Bounds on H₆⁴⁺ (pentagonal pyramid, R = 2 bohr) carried over from other molecules

Two electrons move in the continuum around fixed nuclei: H(1) is the apex of a pentagonal pyramid with every edge R, and H(2), H(3), H(4), H(5) and H(6) go round its base, where R = 2. In atomic units Ĥ = h₁ + h₂ + 1/r₁₂, with h = −∇²/2 − 1/r_H(1) − 1/r_H(2) − 1/r_H(3) − 1/r_H(4) − 1/r_H(5) − 1/r_H(6). Energies omit the nuclear repulsion, 10·1/2 + 5·1/3.236 ≈ 6.545. The point group is C5v, with H(1) at (0, 0, 0.88) and H(2) at (1.70, 0, −0.18) and the others placed by symmetry. How well do certified results for other charges and sizes bound the energy E of its lowest singlet and triplet, with no new integral?

Bounds are rounded outwards (lower ones down, upper ones up), with L/κ and its weighted sum rounded down and the cost of missing charge up. Percentages come from the printed numbers.

Let another molecule have the certified lower bound L, and fit on some of these centres when enlarged κ times. Scaling gives κT − ΣZ/r + 1/r₁₂ ≥ L/κ with its charges Z, where T is the kinetic energy. Averaging over equivalent placings shares those charges out. From a library of solved molecules of comparable charge and size, a linear program picks some, with weights w that use no more repulsion than Ĥ has (Σw ≤ 1), and leave a share t = 1 − Σwκ ≥ 0 of T. If charges totalling z are missing once w is rounded down, they and tT are bounded like a hydrogenic atom, which costs z²/t for singlets and 5z²/(8t) for triplets. Then E is at least Σ wL/κ less that cost. Each row names a molecule, its charges and the centres that it is put on, and κ is the first two centres' distance here over that in the molecule (rounded up if irrational).

singlets of diatomics | L | κ | Z at H(1) | Z at H(2) | L/κ | w
Li₂⁴⁺ (3, 3) on H(1), H(2) | −11.539 | 2/2 = 1 | 3 | 0.6 | −11.539 | 0.333
Li₂⁴⁺ (3, 3) on H(2), H(4) | −10.670 | 3.236068/3 ≈ 1.07869 | 0 | 1.2 | −9.892 | 0.18
Be₂⁶⁺ (4, 4) on H(2), H(4) | −18.805 | 3.236068/2.5 ≈ 1.29443 | 0 | 1.6 | −14.528 | 0.364
weighted sum |  | 0.99833672 | 0.999 | 0.9982 | −10.9113 | 0.877

With z = 0.001 + 5·0.0018 and t = 0.00166328, E ≥ −10.9113 − 0.0602 = −10.9715.

singlets of up to five centres | L | κ | Z at H(1) | Z at H(2) | L/κ | w
He₃⁴⁺ (2, 2, 2) on H(1), H(2), H(3) | −8.049 | 2/2 = 1 | 2 | 0.8 | −8.049 | 0.315
BeLiHe⁷⁺ (4, 3, 2) on H(1), H(2), H(3) | −27.541 | 2/0.8 = 2.5 | 4 | 1 | −11.017 | 0.092
H₅³⁺ (1, 1, 1, 1, 1) on H(2), H(3), H(4), H(5), H(6) | −3.217 | 2/3 = 2/3 | 0 | 1 | −4.826 | 0.529
He₅⁸⁺ (2, 2, 2, 2, 2) on H(2), H(3), H(4), H(5), H(6) | −15.520 | 2/1.25 = 1.6 | 0 | 2 | −9.700 | 0.063
weighted sum |  | 14977/15000 | 0.998 | 0.999 | −6.7131 | 0.999

With z = 0.002 + 5·0.001 and t = 23/15000, E ≥ −6.7131 − 0.0320 = −6.7451.

singlets of up to six centres | L | κ | Z at H(1) | Z at H(2) | L/κ | w
HeH₅⁵⁺ (2, 1, 1, 1, 1, 1) on H(1), H(2), H(3), H(4), H(5), H(6) | −8.075 | 2/2 = 1 | 2 | 1 | −8.075 | 0.5
H₅³⁺ (1, 1, 1, 1, 1) on H(2), H(3), H(4), H(5), H(6) | −4.369 | 2/2 = 1 | 0 | 1 | −4.369 | 0.5
weighted sum |  | 1 | 1 | 1 | −6.2220 | 1

No charge is missing, so E ≥ −6.2220. From above, the library's best singlet trial function for this shape, that of HeH₅⁵⁺ (2, 1, 1, 1, 1, 1) on H(1), H(2), H(3), H(4), H(5), H(6), with κ = 1, has T ≤ 2.782, 1/r₁₂ ≤ 0.891 and Σ1/r ≥ 3.179 at H(1) and 1.077 at H(2)/H(3)/H(4)/H(5)/H(6), so E ≤ 2.782 + (0.891 − 3.179 − 5·1.077) ≤ −4.891.

triplets of diatomics | L | κ | Z at H(1) | Z at H(2) | L/κ | w
Li₂⁴⁺ (3, 3) on H(1), H(2) | −11.508 | 2/2 = 1 | 3 | 0.6 | −11.508 | 0.333
Li₂⁴⁺ (3, 3) on H(2), H(4) | −10.670 | 3.236068/3 ≈ 1.07869 | 0 | 1.2 | −9.892 | 0.18
Be₂⁶⁺ (4, 4) on H(2), H(4) | −18.805 | 3.236068/2.5 ≈ 1.29443 | 0 | 1.6 | −14.528 | 0.364
weighted sum |  | 0.99833672 | 0.999 | 0.9982 | −10.9010 | 0.877

With z = 0.001 + 5·0.0018 and t = 0.00166328, E ≥ −10.9010 − 0.0376 = −10.9386.

triplets of up to five centres | L | κ | Z at H(1) | Z at H(2) | L/κ | w
Li₃⁷⁺ (3, 3, 3) on H(1), H(2), H(3) | −16.639 | 2/1.5 = 4/3 | 3 | 1.2 | −12.480 | 0.07
BeHe₂⁶⁺ (4, 2, 2) on H(1), H(2), H(3) | −18.946 | 2/1 = 2 | 4 | 0.8 | −9.473 | 0.196
H₅³⁺ (1, 1, 1, 1, 1) on H(2), H(3), H(4), H(5), H(6) | −3.121 | 2/3 = 2/3 | 0 | 1 | −4.682 | 0.707
He₅⁸⁺ (2, 2, 2, 2, 2) on H(2), H(3), H(4), H(5), H(6) | −14.732 | 2/1.25 = 1.6 | 0 | 2 | −9.208 | 0.025
weighted sum |  | 299/300 | 0.994 | 0.9978 | −6.2707 | 0.998

With z = 0.006 + 5·0.0022 and t = 1/300, E ≥ −6.2707 − 0.0542 = −6.3249.

triplets of up to six centres | L | κ | Z at H(1) | Z at H(2) | L/κ | w
HeH₅⁵⁺ (2, 1, 1, 1, 1, 1) on H(1), H(2), H(3), H(4), H(5), H(6) | −7.230 | 2/2 = 1 | 2 | 1 | −7.230 | 0.5
H₅³⁺ (1, 1, 1, 1, 1) on H(2), H(3), H(4), H(5), H(6) | −4.099 | 2/2 = 1 | 0 | 1 | −4.099 | 0.5
weighted sum |  | 1 | 1 | 1 | −5.6645 | 1

No charge is missing, so E ≥ −5.6645. From above, the library's best triplet trial function for this shape, that of HeH₅⁵⁺ (2, 1, 1, 1, 1, 1) on H(1), H(2), H(3), H(4), H(5), H(6), with κ = 1, has T ≤ 3.181, 1/r₁₂ ≤ 0.521 and Σ1/r ≥ 2.704 at H(1) and 1.104 at H(2)/H(3)/H(4)/H(5)/H(6), so E ≤ 3.181 + (0.521 − 2.704 − 5·1.104) ≤ −4.522.

Solving this system directly shows the losses. In brackets is each bound's distance from the direct upper bound, relative to the ionization energy (the ion's ground energy, from a separate trial function, less this level's upper bound: −3.182 + 5.746 = 2.564 for ¹A₁, −3.182 + 5.313 = 2.131 for ³E₁):

spin | direct enclosure | direct, without electron repulsion | carried lower bounds | carried upper bound
singlet | [−5.746701, −5.746531] | −6.3646 (24%) | −10.9715 (204%), −6.7451 (39%), −6.2220 (19%) | −4.891 (33%)
triplet | [−5.313627, −5.313221] | −5.7410 (20%) | −10.9386 (264%), −6.3249 (47%), −5.6645 (16%) | −4.522 (37%)